Temple's bound for He₆H₂¹³⁺ as a piece of the face-centred cubic lattice

Nuclei 1–8, of charges 2, 1, 2, 2, 2, 1, 2, 2, are fixed at (0,1,2), (1,1,1), (1,2,0), (1,3,1), (2,0,1), (2,1,2), (2,2,3) and (3,2,2), in units of 1.2/√2. An electron in ℝ³, at distances r₁, …, r₈ from them, has H = −½Δ − 2/r₁ − 1/r₂ − 2/r₃ − 2/r₄ − 2/r₅ − 1/r₆ − 2/r₇ − 2/r₈ in atomic units. We enclose its ground energy E from a trial function's mean ⟨H⟩ and variance σ².

Bounds are rounded outwards (lower ones down, upper ones up), and gaps come from the printed numbers. Each basis's ⟨H⟩ and Eckart's numerator are rounded up, and ρ and Eckart's denominator down.

The point group is C₁, and no two sites are equivalent. The distances, which the sums use unrounded, are
site | to 1 | to 2 | to 3 | to 4 | to 5 | to 6 | to 7 | to 8 | others' charge/distance, summed | ⟨H⟩ in its 1s orbital
1 | 0 | 1.2 | 2.08 | 2.08 | 2.08 | 1.70 | 2.08 | 2.68 | 6.02 | −7.99
2 | 1.2 | 0 | 1.2 | 1.70 | 1.2 | 1.2 | 2.08 | 2.08 | 8.94 | −8.07
3 | 2.08 | 1.2 | 0 | 1.2 | 2.08 | 2.08 | 2.68 | 2.4 | 6.48 | −8.41
4 | 2.08 | 1.70 | 1.2 | 0 | 2.68 | 2.08 | 2.08 | 2.08 | 6.37 | −8.32
5 | 2.08 | 1.2 | 2.08 | 2.68 | 0 | 1.2 | 2.4 | 2.08 | 6.13 | −8.08
6 | 1.70 | 1.2 | 2.08 | 2.08 | 1.2 | 0 | 1.2 | 1.2 | 8.94 | −8.07
7 | 2.08 | 2.08 | 2.68 | 2.08 | 2.4 | 1.2 | 0 | 1.2 | 6.48 | −8.41
8 | 2.68 | 2.08 | 2.4 | 2.08 | 2.08 | 1.2 | 1.2 | 0 | 6.48 | −8.41

If ρ is at most the next level, then ⟨(H−E)(H−ρ)⟩ ≥ 0, so E ≥ ⟨H⟩ − σ²/(ρ − ⟨H⟩) once ⟨H⟩ < ρ. Birman–Schwinger with N Sturmian shells on each of the 8 sites and a bounded tail certifies these floors under the first three levels:
N | lowest | second | third | time
2 | −18.1 | −18.1 | −18.1 | 50 ms
4 | −10.7 | −10.5 | −10.2 | 0.1 s
6 | −9.88 | −9.25 | −8.87 | 0.7 s
7 | −9.829 | −9.141 | −8.749 | 1.8 s
So take ρ = −9.15.

As a first trial function u, add up
−2e^(−0.3r₁²) + 4e^(−2.5r₁²);
5e^(−0.3r₂²) + 9e^(−2.5r₂²);
−2e^(−0.3r₃²) + 6e^(−2.5r₃²);
e^(−0.3r₄²) + 4e^(−2.5r₄²);
−3e^(−0.3r₅²) + 5e^(−2.5r₅²);
3e^(−0.3r₆²) + 10e^(−2.5r₆²);
−e^(−0.3r₇²) + 7e^(−2.5r₇²);
7e^(−2.5r₈²).
With T = −½Δ and V = T − H, normalized u has ⟨T⟩ = 1.488, ⟨V⟩ = 10.895, ‖Tu‖² = 6.55, 2⟨Tu,Vu⟩ = 39.22 and ⟨V²⟩ = 126.09. So ⟨H⟩ is in [−9.407, −9.406] and σ² = ‖Hu‖² − ⟨H⟩² ≈ 6.55 − 39.22 + 126.09 − 88.48, from unrounded integrals, is at most 4.94, which gives E ≥ −9.407 − 4.94/0.256 ≥ −28.8.

Now give each site Gaussians with exponents 0.06×2.5ʲ, j = 0–31 for s, 1–10 for p, 1–6 for d and 2–4 for f; the interval integrals take 46 s. Temple uses the Ritz vector, and Lehmann's bound is Temple's maximized over the basis, which grows in j or in angular momentum, whichever gives the smaller σ². The split is the percentage of σ² within 0.08 of a site, from 0.08 to 0.8, and beyond 0.8 (uncertified).
basis | size | ⟨H⟩ | σ² ≤ | split | Temple | Lehmann | its gap/(−E)
s, j≤3 | 32 | −9.458 | 3.24 | 32/52/16 | −19.98 | −19.37 | 101%
sp, j≤3 | 104 | −9.626 | 2.56 | 41/51/8 | −15.01 | −14.34 | 48%
sp, j≤6 | 200 | −9.760 | 1.82 | 86/13/1 | −12.75 | −11.93 | 22%
sp, j≤10 | 328 | −9.765 | 0.410 | 90/6/4 | −10.44 | −10.34 | 5.9%
sp, j≤15 | 368 | −9.765 | 0.0808 | 51/30/19 | −9.90 | −9.89 | 1.3%
spd, j≤15 | 608 | −9.7690 | 0.0412 | 96/3/1 | −9.836 | −9.833 | 0.66%
spd, j≤20 | 648 | −9.76903 | 0.00584 | 69/21/10 | −9.7785 | −9.7779 | 0.091%
spd, j≤25 | 688 | −9.76903 | 0.00230 | 21/55/24 | −9.7728 | −9.7722 | 0.032%
spdf, j≤25 | 856 | −9.76910 | 0.000704 | 60/29/11 | −9.7703 | −9.7702 | 0.011%
spdf, j≤31 | 904 | −9.769107 | 0.000323 | 13/64/23 | −9.76963 | −9.76957 | 0.0047%
In the last row Temple's bound is 0.000323/0.619 ≈ 0.00052 under ⟨H⟩, and beats the Sturmian floor −9.829.

Raising the top exponent from 55879 to 5.5×10⁶ divides σ² by 7.1 and lifts Temple's bound by 0.058, while the unrounded ⟨H⟩ moves by 3×10⁻⁸. A missing cusp costs variance in proportion to (charge × ψ)² at the site. The best ψ has |ψ| = 0.30 at {1}, |ψ| = 0.51 at {2}, |ψ| = 0.47 at {3}, |ψ| = 0.40 at {4}, |ψ| = 0.37 at {5}, |ψ| = 0.55 at {6}, |ψ| = 0.52 at {7} and |ψ| = 0.53 at {8}, which, counting every site, predicts shares of 7%, 5%, 17%, 12%, 10%, 6%, 21% and 22% (rounded to total 100%); within 0.08 of the sites, the row spd, j≤15 has 7%, 5%, 17%, 13%, 10%, 6%, 21% and 21%.

Leaving out some of the 904 functions moves the two unrounded bounds as follows:
left out | ⟨H⟩ rises by | Lehmann falls by
j>10 | 2.5×10⁻⁵ | 0.52
exponents up to 0.15 | 2.0×10⁻⁷ | 5.3×10⁻⁶
p | 0.0029 | 0.11
d | 0.00082 | 0.020
f | 6.9×10⁻⁵ | 0.0020
those on {1} | 0.0055 | 0.063
those on {2} | 0.0053 | 0.15
those on {3} | 0.013 | 0.045
those on {4} | 0.012 | 0.052
those on {5} | 0.0079 | 0.092
those on {6} | 0.0068 | 0.21
those on {7} | 0.016 | 0.062
those on {8} | 0.016 | 0.064

The second level's floor from N = 4, −10.5, is under E itself and can't serve as ρ. With ρ = −9.25 from N = 6, Temple's last gap would be 0.00062 in place of 0.00052. Lehmann's method with two levels under ρ = −8.75 gives E ≥ −9.76939. Its floor for the second level, with the second Ritz value, puts that level in [−9.0074, −9.0053], which is [0.7617, 0.7641] above E. By Eckart's inequality, at most (⟨H⟩ − E)/(ρ − E) ≤ 0.00029/0.619 ≤ 0.00047 of the last Ritz vector's squared norm lies outside the true state. Altogether −9.76939 ≤ E ≤ −9.769107.